A moment bootstrap for the attractive Hubbard model on a branched chain with four sites per cell at n = 1

Spin-½ electrons move on an infinite one-dimensional lattice with sites A, B, C and D in each cell. Each cell's bonds, with the far end's cell offset in brackets, are of three types:
  α: A–C
  β: B–D
  γ: C–D, B–C(1)
Coordination numbers are 1 for A, 2 for B and D, and 3 for C.

  H = −Σ_bonds t T_ij + Σ_sites (U/2) q_i²,

with T_ij = Σ_σ (c†_iσ c_jσ + h.c.) and q_i = n_i − 1. Here t = 1 and U = −2. There is n = 1 electron per site, and e is the ground-state energy per site. Which families of operators raise the lower bound on e most?

Bounds on e are rounded outwards (lower ones down, upper ones up). Gaps and percentages come from the rounded bounds.

For any operators O_a, the matrix ⟨O_a† O_b⟩ is positive semidefinite. The expectation values (moments) of a ground state averaged over the symmetries of H, particle–hole included, obey this. So the least energy of all symmetric moments that do, and that have the given density, is a lower bound, which a sum of squares certifies. Sites are named by position, so B1 is site B of cell 1. The equations of motion
  [c↑(A0), H] = −2(n↓(A0) − ½) c↑(A0) − c↑(C0),
  [c↑(B0), H] = −2(n↓(B0) − ½) c↑(B0) − [c↑(D0) + c↑(C1)],
  [c↑(C1), H] = −[c↑(B0) + c↑(A1) + c↑(D1)] − 2(n↓(C1) − ½) c↑(C1)
suggest which O to try.

Positive density matrices on single bonds, kept throughout, give e ≥ −2.56156. At that optimum the amplitudes g = ⟨c†_i↑ c_j↑⟩ around site C have Σg² = 3 × 0.485² ≈ 0.706, above Pauli's limit ⟨n↑⟩(1 − ⟨n↑⟩) = 0.500 × 0.500 ≈ 0.250. Operators are taken from windows: those of radius 0 to 5, counted in bonds, around the sites B0 C1 hold 2, 5, 7, 10, 13 and 15 sites. Taking as O every c_i and c†_i in the largest window gives −2.08365. That optimum has Σg² = 0.2895² + 2 × 0.2849² ≈ 0.246. The site is empty, spin up, spin down or doubly occupied with probabilities 0.454, 0.046, 0.046 and 0.454, for which Cauchy–Schwarz allows 0.046(√0.454 + √0.454)² ≈ 0.084, so no state has these moments. Adding b_iσ = (2n_i,−σ − 1)c_iσ gives −1.86625. With windows of radius 0, 1, 2, 3 and 5 this bound is −2.56156, −1.91016, −1.88398, −1.86842 and −1.86625.

Upper bounds come from trial states. Uncorrelated sites, filled at random so as to minimize just the on-site terms, have energy −1. A BCS state (on-site pair amplitudes up to 0.32) gives e ≤ −1.74951. Matrix-product states of bond dimension 16, 40 and 100 give e ≤ −1.81830, −1.82003 and −1.82005. A gap is the distance from a lower bound to −1.82005, relative to the energy −1 + 1.82005 = 0.82005 gained over the uncorrelated sites.

Each round now tries every remaining family and keeps the best. One-site operators fill the window of radius 4, and the others that of radius 3, which has 9 bonds. Here a pair i, j is a bond; a triple i, j, k is any three connected sites; l is two bonds from i; S is the spin. Adjoints and all spin components are included. The 4-site ρ is the density matrix of the sites A0 B0 C0 D0. A ground state also has ⟨[H, O]⟩ = 0, which is tried for number-conserving O of low degree whose equation needs no new moments. Trials above a size limit were skipped. Each entry is the rise of the rounded lower bound, in percent of the distance 0.04620 from −1.86625 to the upper bound, and 0 stands for anything under 0.05.
family | new moments at first | round 1 | round 2 | round 3 | round 4
{n_i, n_i², S_i, c†_i c_j} | 180 | 1.9 | 0 | 9.4 | not tried
{c_i c_i, c_i c_j} | 61 | 0 | 0 | 8.3 | 0
q_i c_j | 114 | 17.7 | 17.0 | 17.9 | kept
S_i c_j | 142 | 31.2 | kept | kept | kept
c†_i c_j c_j | 112 | 17.0 | 14.6 | 6.6 | not tried
S_i S_j | 51 | 0 | 0 | 0 | 0
S_i b_j | 142 | 26.4 | 25.2 | not tried | not tried
q_i b_j | 114 | 14.9 | 6.3 | 10.5 | not tried
c†_i c_j c_k | 757 | 13.4 | 30.4 | kept | kept
q_i q_j c_k | 327 | 0 | 0 | not tried | not tried
q_i c_l | 151 | 17.9 | 10.5 | not tried | not tried
S_i c_l | 203 | 19.5 | 22.9 | not tried | not tried
4-site ρ | 456 | 20.4 | 20.0 | not tried | not tried
⟨[H, O]⟩ = 0 | 0 | 0.8 | 2.5 | 9.8 | 0.7
Once S_i c_j is in, the gain from c†_i c_j c_k grows from 13.4% to 30.4%. Once c†_i c_j c_k is in, the gain from {n_i, n_i², S_i, c†_i c_j} grows from 0% to 9.4%. Most of what ⟨[H, O]⟩ = 0 offered in round 3 is also supplied by q_i c_j.

In the ladder each row adds to those above it. The last columns are some uncertified means at one optimum. Sums and limits use their unrounded values.
added | moments | largest matrix | seconds for this solve alone | lower bound | gap | q_i² on B and D | T_ij on α | T_ij on β | T_ij on γ | S_i·S_j on γ | Σg² | its Cauchy–Schwarz limit
bonds only | 21 | 4 | <0.1 | −2.56156 | 90% | 0.621 | 1.940 | 1.940 | 1.940 | −0.284 | 0.706 | 0.235
c_i | 35 | 15 | <0.1 | −2.08365 | 32% | 0.871 | 1.158 | 1.339 | 1.140 | −0.069 | 0.246 | 0.084
b_i | 75 | 30 | <0.1 | −1.86625 | 5.6% | 0.725 | 1.321 | 1.388 | 0.912 | −0.123 | 0.213 | 0.223
S_i c_j | 217 | 48 | 0.1 | −1.85184 | 3.9% | 0.710 | 1.302 | 1.403 | 0.919 | −0.053 | 0.211 | 0.231
c†_i c_j c_k | 1229 | 108 | 2 | −1.83779 | 2.2% | 0.688 | 1.332 | 1.422 | 0.903 | −0.061 | 0.213 | 0.230
q_i c_j | 1545 | 126 | 4 | −1.82954 | 1.2% | 0.676 | 1.367 | 1.456 | 0.876 | −0.060 | 0.213 | 0.232
⟨[H, O]⟩ = 0 | 1545 | 126 | 4 | −1.82921 | 1.1% | 0.676 | 1.379 | 1.462 | 0.868 | −0.059 | 0.213 | 0.233
A spin with three neighbours has Σ_j S_i·S_j ≥ −1.25. In the row 'c_i', site C holds a spin with probability 0.092, which allows −0.115, yet the sum is −0.206. The later rows respect this to 0.01 at that site.

From the bound −1.82921 after round 4, leaving out c_i costs 0.02933; c†_i c_j c_k costs 0.01431; b_i costs 0.00996; S_i c_j costs 0.00939; q_i c_j costs 0.00407; ⟨[H, O]⟩ = 0 costs 0.00033.

The gap 0.00916 of the best bound splits among the terms of H by the difference of their uncertified means:
term | coefficient per site | mean in the bound | in the best trial state | part of the gap
q_i² on A | −0.25 | 0.75778 | 0.72520 | 0.0081
q_i² on B and D | −0.5 | 0.67561 | 0.66549 | 0.0051
q_i² on C | −0.25 | 0.63167 | 0.62987 | 0.0005
T_ij on α bonds | −0.25 | 1.37919 | 1.45051 | −0.0178
T_ij on β bonds | −0.25 | 1.46195 | 1.50923 | −0.0118
T_ij on γ bonds | −0.5 | 0.86751 | 0.81722 | 0.0251

Result: −1.82921 ≤ e ≤ −1.82005, a gap of 1.1%. The best mean-field energy found, −1.74951, is too high by 0.07054 to 0.07970.